Delsarte–Yudin bounds for 68 particles on the sphere S⁶ with the Riesz repulsion 1/√r

N = 68 classical particles lie on the unit sphere in ℝ⁷, and r is the chord between two. The energy E sums 1/√r over all 2278 pairs, and E₀ is its minimum.

Bounds are rounded outwards (lower ones down, upper ones up). Gaps come from the printed bounds, and shares of the gap are rounded so that they add up.

With t = x·y = 1 − r²/2, a pair has f(t) = 1/(2 − 2t)^(1/4). The zonal polynomials of S⁶ are P₁ = t, P₂ = (7t² − 1)/6, P₃ = (3t³ − t)/2, P₄ = (33t⁴ − 18t² + 1)/16, P₅ = (143t⁵ − 110t³ + 15t)/48, P₆ = (143t⁶ − 143t⁴ + 33t² − 1)/32, … By the addition theorem, each structure factor S_k = 1 + (1/34) Σ_pairs P_k(t) is a sum of squares. For h = Σ c_k P_k,
E = 2312 c₀ − 34 h(1) + Σ_pairs (f − h) + 34 Σ_(k≥1) c_k S_k,
so E₀ ≥ 2312 c₀ − 34 h(1) if h ≤ f and c₁, c₂, … ≥ 0.

Where should h touch f? The uniform moments are ⟨t^j⟩ = 0, 1/7, 0, 1/21, 0, 5/231, … If S₁ to S_m vanished, a particle's 67 partners would have Σ t^j = 68⟨t^j⟩ − 1 = −1, 61/7, −1, 47/21, −1, 109/231, … up to j = m. Rule m, the Gauss or Radau quadrature for these sums, puts w partners at each root t of a polynomial. As f's derivatives are nonnegative, its Hermite interpolant there is an h ≤ f. Each has c_k ≥ 0, and proves E₀ ≥ 34 Σ w f. The last column is the rule's own 1 + Σ w P_(m+1)(t), which no real configuration can make negative. All entries are calculated from the unrounded t and w.
m | polynomial | t (w) | f(t) | lower bound | S_(m+1)
1 | 67t + 1 | −0.015 (67) | 0.8378 | 1908.4 | −10
2 | (t + 1)(77t − 9) | −1 (7.91), 0.117 (59.09) | 0.7071, 0.8674 | 1932.9 | −10
3 | 70t² + 7t − 9 | −0.412 (30.25), 0.312 (36.75) | 0.7714, 0.9233 | 1947.05 | −2.1
4 | (t + 1)(81t² − 4t − 9) | −1 (1.41), −0.310 (34.61), 0.359 (30.98) | 0.7071, 0.7861, 0.9398 | 1948.787 | −0.95
5 | 99t³ + 63t² − 19t − 7 | −0.766 (4.48), −0.246 (33.89), 0.376 (28.63) | 0.7294, 0.7960, 0.9460 | 1949.123 | 2.3
At m = 6, the rule has a root outside (−1, 1). Rule 5 has S₇ = 2.3, S₈ = −0.21, S₉ = 0.44, S₁₀ = 1.5, S₁₁ = 1.1.

For an explicit h of degree 5, round the nodes to −0.8, −0.8, −0.2, −0.2, 0.4, 0.4 (doubled where h is tangent). Calculated unrounded and shown to 6 decimals, f's divided differences are
order 0: 0.72598, 0.72598, 0.803428, 0.803428, 0.955443, 0.955443
order 1: 0.10083, 0.129081, 0.167381, 0.253357, 0.398101
order 2: 0.047085, 0.063832, 0.143294, 0.24124
order 3: 0.027912, 0.066218, 0.163243
order 4: 0.031921, 0.080854
order 5: 0.040777
h = 0.72598 + 0.10083(t + 0.8) + 0.047085(t + 0.8)² + 0.027912(t + 0.8)²(t + 0.2) + 0.031921(t + 0.8)²(t + 0.2)² + 0.040777(t + 0.8)²(t + 0.2)²(t − 0.4)
= 0.840751 + 0.209002t + 0.130982t² + 0.112959t³ + 0.097165t⁴ + 0.040777t⁵
= 0.864089 + 0.252833 P₁ + 0.157698 P₂ + 0.096218 P₃ + 0.04711 P₄ + 0.013688 P₅.
Here f − h = (t + 0.8)²(t + 0.2)²(t − 0.4)² f⁽⁶⁾(ξ)/720 ≥ 0, h(1) = 1.431636 and E₀ ≥ 1949.09.

Rule 5 violates S₈ ≥ 0. Linear programs go further, with h ≤ f proved in interval arithmetic.
degree | k > 5 held at S_k ≈ 0 | nearest shells t (w) with w ≥ 0.01, uncertified | lower bound | next S_k ≤ −0.002 (k ≤ 20) | seconds
8 | 8 | −0.744 (4.64), −0.242 (33.67), 0.376 (28.56) | 1949.128 | – | 0.06

The best of 1000 numerical descents has, numerically, 34 kinds of site, with t from −1 to 0.517. Its verified energy gives 1949.128 ≤ E₀ ≤ 1949.392. Random positions average 1973.02, so the correlation energy (the amount that the upper bound saves) is 23.63. Relative to the correlation energy, the gap is 173% at degree 1, 70% at 2, 9.9% at 3, 2.6% at 4, 1.1% at 5 and 1.1% at 8.

Of the remaining gap of 0.264, Σ (f − h) supplies 82.3% (all shares are uncertified, and from unrounded values). Here the trial's pairs are assigned to the relaxed optimum's nearest shell in t:
r | partners, relaxed | partners, trial | share of gap
1.117 | 28.6 | 30.88 | 63.5%
1.576 | 33.7 | 34.53 | 18.4%
1.868 | 4.64 | 0.59 | 0.4%
2.000 | 0.13 | 1 | under 0.1%
The S_k supply 17.7%. Forbidding P_k at degree 8 adds the last column to the relative gap. A 0 means zero within the solvers' tolerance.
k | c_k | relaxed S_k | trial S_k | share of gap | loss
1 | 0.252 | 0 | 0 | 0% | 945%
2 | 0.156 | 0 | 0.00011 | 0.2% | 160%
3 | 0.0928 | 0 | 0 | 0% | 59%
4 | 0.0435 | 0 | 0.0051 | 2.9% | 8.8%
5 | 0.0119 | 0 | 0 | 0% | 1.4%
6 | 0 | 2.4 | 3.3 | 0% | 0
7 | 0 | 2.2 | 0 | 0% | 0
8 | 0.000717 | 0 | 1.6 | 14.6% | 0.020%

No slack term can exceed the gap, so a ground state has every r ≥ 0.39 (by interval bounds on the last f − h; the trial's least is 0.983) and S₁ ≤ 0.264/(34c₁) ≤ 0.031, or |Σx| ≤ 1.5.